Weighted clusters for the spin-1/2 XXZ model on the simplex-decorated CdSO₄ net, J = (−0.4, −0.4, −0.8, −1, −1), Δ = −4

Spins 1/2 sit on the infinite CdSO₄ net with every site replaced by a fully connected group of sites, one for each of its bonds. Its 3D cell has eight sites (A1 to A4, B1 to B4), and A2(1,0,0) is A2 shifted by (1,0,0) cells. Each cell's 16 bonds form five symmetry classes:
class 1, J₁ = −0.4: A1–B1, A1–B2, A2–B1, A2–B2, A3–B3, A3–B4, A4–B3, A4–B4 (making squares)
class 2, J₂ = −0.4: A1–A2, A3–A4 (making dimers)
class 3, J₃ = −0.8: B1–B2, B3–B4 (making dimers)
class 4, J₄ = −1: A1–A2(1,0,0), A3–A4(0,−1,0) (making dimers)
class 5, J₅ = −1: B1–B3, B2–B4(0,0,1) (making dimers)
H = Σ J (SˣᵢSˣⱼ + SʸᵢSʸⱼ + Δ SᶻᵢSᶻⱼ) counts each bond once, with Δ = −4 and ħ = 1. Bound the ground-state energy per site, e.

Bounds are rounded outwards (lower ones down, upper ones up). Unless stated otherwise, gaps and percentages come from the printed numbers.

Let t₁, t₂, t₃, t₄, t₅ be the means of ⟨SˣSˣ + SʸSʸ⟩ over each class and z₁, z₂, z₃, z₄, z₅ those of ⟨SᶻSᶻ⟩ over each class. Then e = −0.4 t₁ − 0.1 t₂ − 0.2 t₃ − 0.25 t₄ − 0.25 t₅ + 1.6 z₁ + 0.4 z₂ + 0.8 z₃ + z₄ + z₅. One bond splits by its total Sᶻ, with levels −0.6, −0.2, 0.4 in classes 1 and 2; −1.2, −0.4, 0.8 in class 3; −1.5, −0.5, 1 in classes 4 and 5. Term by term, e ≥ −(5/4) × 0.6 − (1/4) × 1.2 − (1/2) × 1.5 = −1.8000.

Any state bounds e from above. These repeat a unit along the given cell vectors, perhaps with commuting or disjoint gates on top, so that interval arithmetic can evaluate them on the infinite lattice.
optimized unit | repeated by | e ≤
eight unentangled spins | (1,0,0) (0,1,0) (0,0,1) | −0.8 + 10⁻⁶
eight spins with 16 commuting gates exp(−iθSᶻSᶻ), one a bond, in local axes | (1,0,0) (0,1,0) (0,0,1) | −0.8719
one 16-site cluster | (1,1,0) (1,0,−1) (1,−1,0) | −0.8715
one 16-site cluster joined by two 4-site gates | (1,1,0) (1,0,−1) (1,−1,0) | −0.8768

For Anderson's cluster bound, spread one cell's total couplings, −3.2 for t₁, −0.8 for t₂, −1.6 for t₃, −2 for t₄, −2 for t₅, 12.8 for z₁, 3.2 for z₂, 6.4 for z₃, 8 for z₄ and 8 for z₅, over the matching terms in a cluster, to make an operator W. Averaged over its symmetry copies, ⟨W⟩ = 8e in the ground state, so e ≥ λ/8 for its lowest eigenvalue λ. The weights can be tuned, and other terms added with weights that cancel over equivalent places, since neither changes that average. These are five of 38 clusters tried with tuned weights, each the best trade-off of bound and simplicity in its size range, except IV, picked as a weaker contrast:
I, a tetrahedron with its four neighbours: A1, A2, B1, B2, A1(−1,0,0), A2(1,0,0), B3, B4(0,0,1)
II, a triangle with its four neighbours and three further sites: A2, B1, B2, A1, A1(−1,0,0), A2(−1,0,0), B3, B4(0,0,1), B4, B3(0,0,1)
III, a tetrahedron with its four neighbours and four further sites: A1, A2, B1, B2, A1(−1,0,0), A2(1,0,0), B3, B4(0,0,1), A1(1,0,0), A2(−1,0,0), B4, B3(0,0,1)
IV, a tetrahedron with its four neighbours and four further sites: A1, A2, B1, B2, A1(−1,0,0), A2(1,0,0), B3, B4(0,0,1), B1(1,0,0), B1(−1,0,0), B2(1,0,0), B2(−1,0,0)
V, A1 with its four neighbours and nine further sites: A1, A2(1,0,0), A2, A1(−1,0,0), A1(1,0,0), B1, B2, A2(−1,0,0), B1(1,0,0), B2(1,0,0), B3, B4(0,0,1), B4, B3(0,0,1)

The table has certified lower bounds on e, with the number of free weights in brackets. The gap is from a row's best bound to the best trial state's energy, relative to that energy's magnitude, 0.8768.
cluster | sites | bonds by class | equal weights | tuned weights | added pair terms | added four-site terms | gap | seconds
I | 8 | 4+1+1+2+2 | −0.9313 | none free | none free | none free | 6.2% | 0.3
II | 10 | 4+2+3+1+2 | −1.0539 | −0.9161 (6) | −0.9135 (14) | not run | 4.2% | 1
III | 12 | 4+3+3+2+2 | −1.0651 | −0.9070 (4) | −0.9051 (8) | not run | 3.2% | 3
IV | 12 | 8+1+3+2+2 | −1.0212 | −0.9281 (4) | −0.9280 (6) | not run | 5.8% | 2
V | 14 | 8+3+4+2+2 | −0.9906 | −0.9018 (16) | −0.9001 (48) | not run | 2.7% | 46
On V, tuned weights close 78% of the gap from −0.9906 and added pair terms 1.5%. The 10 sites of II beat the 12 of IV by 0.0145.

Number the sites of III from 1 to 12. Each row's terms share its weight evenly.
for | terms | equal weight | mean in a ground state of that W | tuned weight
t₁ | 1–3, 1–4, 2–3, 2–4 | −3.2 | 0.074 | −3.2
t₂ | 1–2 | −4/15 | 0.013 | −0.4
t₂ | 5–10, 6–9 | −8/15 | 0.068 | −0.4
t₃ | 3–4 | −8/15 | 0.014 | −0.9
t₃ | 7–11, 8–12 | −16/15 | 0.128 | −0.7
t₄ | 1–6, 2–5 | −2 | 0.157 | −2
t₅ | 3–7, 4–8 | −2 | 0.153 | −2
z₁ | 1–3, 1–4, 2–3, 2–4 | 12.8 | −0.221 | 12.8
z₂ | 1–2 | 16/15 | 0.213 | 2.3
z₂ | 5–10, 6–9 | 32/15 | −0.237 | 0.9
z₃ | 3–4 | 32/15 | 0.214 | 5.4
z₃ | 7–11, 8–12 | 64/15 | −0.237 | 1
z₄ | 1–6, 2–5 | 8 | −0.242 | 8
z₅ | 3–7, 4–8 | 8 | −0.236 | 8
Equal weights let z₃ be −0.237 on 7–11 but 0.214 on the equivalent 3–4. Tuning gives these two terms the weights 0.50 and 5.4, and both means become −0.181 in a mixture of the tuned W's lowest states. For total Sᶻ = 0, 1, 2, 3, 4, W's lowest levels are −7.2555, −7.2127, −7.0846, −5.1687, −2.9887, and no other sector goes below the least of them. With these rounded weights, interval Cholesky factorization proves W ≥ −7.2556, so e ≥ −0.9070.

That optimum still tells apart operators that the lattice makes equivalent. Added terms equalize the sets (a), (b) and (c) in turn, each the best of up to four tried, using three of the four further free weights.
set | added terms | mean just before its turn | weight
(a) | Sᶻ₃Sᶻ₈, Sᶻ₄Sᶻ₇ | 0.172 | 3.5
(a) | Sᶻ₃Sᶻ₁₁, Sᶻ₄Sᶻ₁₂ | 0.167 | −3.5
(b) | SˣSˣ + SʸSʸ on 3–8, 4–7 | 0.040 | 1
(b) | SˣSˣ + SʸSʸ on 3–11, 4–12 | 0.033 | −1
(c) | Sᶻ₂Sᶻ₆, Sᶻ₁Sᶻ₅ | 0.104 | 1.6
(c) | Sᶻ₁Sᶻ₉, Sᶻ₂Sᶻ₁₀ | 0.102 | −1.6
The 14 earlier weights are now −3.2, −0.3, −0.5, −1.1, −0.5, −2, −2, 12.8, 3.9, −0.7, 8.6, −2.2, 8, 8. With this rounding, W ≥ −7.2411, so e ≥ −0.9052, a gain of 0.0018. With unrounded weights, the three steps bring 55%, 33% and 12% of the gain. The table's −0.9051 comes from a separate certificate, with all eight free weights tuned to seven decimals.

The best lower bound is the table's entry for V with added pair terms, whose certificate isn't printed. So −0.9001 ≤ e ≤ −0.8768, which is 0.0768 to 0.1001 below the unentangled state's −0.8. Diagonalizing 16 sites with periods (1,1,0) (1,−1,0) (0,0,1) gives an uncertified −0.9244, which the lower bound rules out for the infinite lattice.
uncertified mean | optimum of cluster V | best trial state | difference × coefficient in e
t₁ | 0.0355 | 0.0241 | 0.0046
t₂ | 0.0464 | 0.0373 | 0.0009
t₃ | 0.1150 | 0.0955 | 0.0039
t₄ | 0.3890 | 0.3300 | 0.0148
t₅ | 0.2444 | 0.1581 | 0.0216
z₁ | −0.0107 | −0.0017 | 0.0144
z₂ | −0.1188 | −0.1422 | −0.0094
z₃ | −0.1946 | −0.2224 | −0.0222
z₄ | −0.2440 | −0.2463 | −0.0023
z₅ | −0.2355 | −0.2385 | −0.0030
The last column adds up to 0.0233, which is cluster V's gap.

Retuning cluster III, without added terms, at other values of Δ gives these bounds, beside some of its uncertified means:
Δ | e ≥ | z₁ | z₂ | z₃ | z₄ | z₅
−7 | −1.4573 | −0.004 | −0.19 | −0.23 | −0.25 | −0.24
−6 | −1.2686 | −0.01 | −0.17 | −0.22 | −0.25 | −0.24
−5 | −1.0845 | −0.01 | −0.15 | −0.21 | −0.25 | −0.24
−3 | −0.7390 | −0.03 | −0.07 | −0.15 | −0.24 | −0.22
−2 | −0.5849 | −0.03 | −0.05 | −0.11 | −0.22 | −0.20
0 | −0.3544 | −0.03 | −0.03 | −0.06 | −0.11 | −0.09
Used as a trial state at another Δ, the original ground state has energy e + (−0.4 z₁ − 0.1 z₂ − 0.2 z₃ − 0.25 z₄ − 0.25 z₅)(Δ + 4), which can't be below that row's bound. Since e ≤ −0.8768, Δ = −2 gives 0.4 z₁ + 0.1 z₂ + 0.2 z₃ + 0.25 z₄ + 0.25 z₅ ≤ (−0.5849 + 0.8768)/(−2) ≤ −0.145 and Δ = −7 gives 0.4 z₁ + 0.1 z₂ + 0.2 z₃ + 0.25 z₄ + 0.25 z₅ ≥ (−1.4573 + 0.8768)/3 ≥ −0.194.